Rydberg blockade on an 8-site patch of the honeycomb lattice, at detuning Δ = 2

8 atoms sit on a triangular grid of spacing 1 (dots are empty):
   .   1   .
 2   3   .
   .   4   5
 6   7   .
   .   8   .
A radius of 1.3 blockades 7 pairs: 1–3, 2–3, 3–4, 4–5, 4–7, 6–7, 7–8. No such pair may be doubly excited. In units of half the Rabi frequency, H = −Σ σˣᵢ − Δk on the allowed configurations, where k counts excited atoms and Δ = 2. Bound the lowest energy E₀.

Bounds, including those on Hψ/ψ, ⟨k⟩ and the cliques' levels, are rounded outwards (lower ones down, upper ones up). Widths come from the printed bounds.

Keeping the blockade only inside the cliques {1,3}, {2}, {4,5}, {6,7}, {8} enlarges the space, which can only lower the energy. Each clique is then a superatom whose drive grows as √size, with lowest level −(2 + √(4 + 4×2))/2 > −2.733 and −(2 + √(4 + 4×1))/2 > −2.415, so E₀ ≥ −3×2.733 − 2×2.415 = −13.029.

Off-diagonal elements are ≤ 0, so E₀ ≥ min Hψ/ψ for any ψ > 0 (Barta). The N(k) configurations with k excitations leave at most F(k) atoms free to be excited. Take ψ = 1.4ᵏ. Then Hψ/ψ (last column) is lowest for an excited set that leaves the most free:
k | N | such a set | its free atoms | F | −k/1.4 − 2k − 1.4F ≥
0 | 1 | {} | {1…8} | 8 | −11.2
1 | 8 | {1} | {2,4…8} | 6 | −11.12
2 | 21 | {1,2} | {4…8} | 5 | −12.43
3 | 23 | {1,2,5} | {6,7,8} | 3 | −12.35
4 | 11 | {1,2,6,8} | {4,5} | 2 | −13.66
5 | 2 | {1,2,4,6,8} | {} | 0 | −13.58
So this ψ gives E₀ ≥ −13.66. From above, ψ = 2.4ᵏ weights the rows by N×5.76ᵏ ≈ 1, 46.1, 697, 4395, 12,108, 12,681. The unrounded weights give ⟨k⟩ ≥ 4.225, so E₀ ≤ −(2 + 2/2.4)⟨k⟩ ≤ −11.97.

Now let ψ be any function of k. Barta gives E₀ ≥ −13.27 if every ratio r(k) = ψ(k+1)/ψ(k) has F(k)r(k) ≤ 13.27 − 2k − k/r(k−1). Rounding each down:
  r(0) = 13.27/8 → 1.6587
  r(1) = (13.27 − 2 − 1/1.6587)/6 → 1.7778
  r(2) = (13.27 − 4 − 2/1.7778)/5 → 1.629
  r(3) = (13.27 − 6 − 3/1.629)/3 → 1.8094
  r(4) = (13.27 − 8 − 4/1.8094)/2 → 1.5296
and finally 13.27 − 10 − 5/1.5296 ≈ 0.0012 ≥ 0. This is a tridiagonal eigenproblem with squared off-diagonals (k+1)F(k) = 8, 12, 15, 12, 10. Rayleigh's upper bound replaces F(k) by its mean (k+1)N(k+1)/N(k), giving 8, 2²×21/8 ≈ 10.5, 3²×23/21 ≈ 9.86, 4²×11/23 ≈ 7.65, 5²×2/11 ≈ 4.55.

Or each excited atom brings its own factor:
atoms | neighbours | factor | true occupation ≈
1, 2, 6, 8 | 1: {3} | 2.27 | 0.85
5 | 5: {4} | 1.37 | 0.40
3, 7 | 3: {1,2,4} | 0.35 | 0.002
4 | 4: {3,5,7} | 1.37 | 0.38
Of the 66 configurations, none is worse than the first of these three:
  none excited, all free: −4×2.27 − 2×0.35 − 2×1.37 ≥ −12.520
  {1,2} excited, {4…8} free: −4 − 2/2.27 − 2×1.37 − 2×2.27 − 0.35 ≥ −12.512
  {5} excited, {1,2,3,6,7,8} free: −2 − 1/1.37 − 4×2.27 − 2×0.35 ≥ −12.510
So E₀ ≥ −12.520, against −13.66 with one factor.

Barta's and Rayleigh's bounds, each optimized separately, with parameters counted after symmetry and widths relative to the 2.3975 that driving provably gains below −10:
  ψ(k), from the two tridiagonal eigenvalues (5 parameters): [−13.2695, −11.9802], 54%
  a factor per excited atom (4 parameters): [−12.4961, −12.3969], 4.1%
  × a function of k (8 parameters): [−12.4631, −12.3970], 2.8%
  × a factor per free atom (10 parameters): [−12.4048, −12.3975], 0.30%
  × pair factors at distance 2 in the blockade graph (14 parameters): [−12.4001, −12.3975], 0.11%
  eigenvector (all 66 configurations): [−12.3976, −12.3975]

Eigenvectors also give E₀ ≥ −11.3659 at Δ = 1.75 and −13.4589 at 2.25. By concavity in Δ, the ground state's ⟨k⟩ lies between 4(12.3975 − 11.3659) = 4.1264 and 4(13.4589 − 12.3975) = 4.2456. So a measurement finds one of the 2 maximum independent sets with probability ≥ ⟨k⟩ − 4 ≥ 0.1264 (numerically 0.41).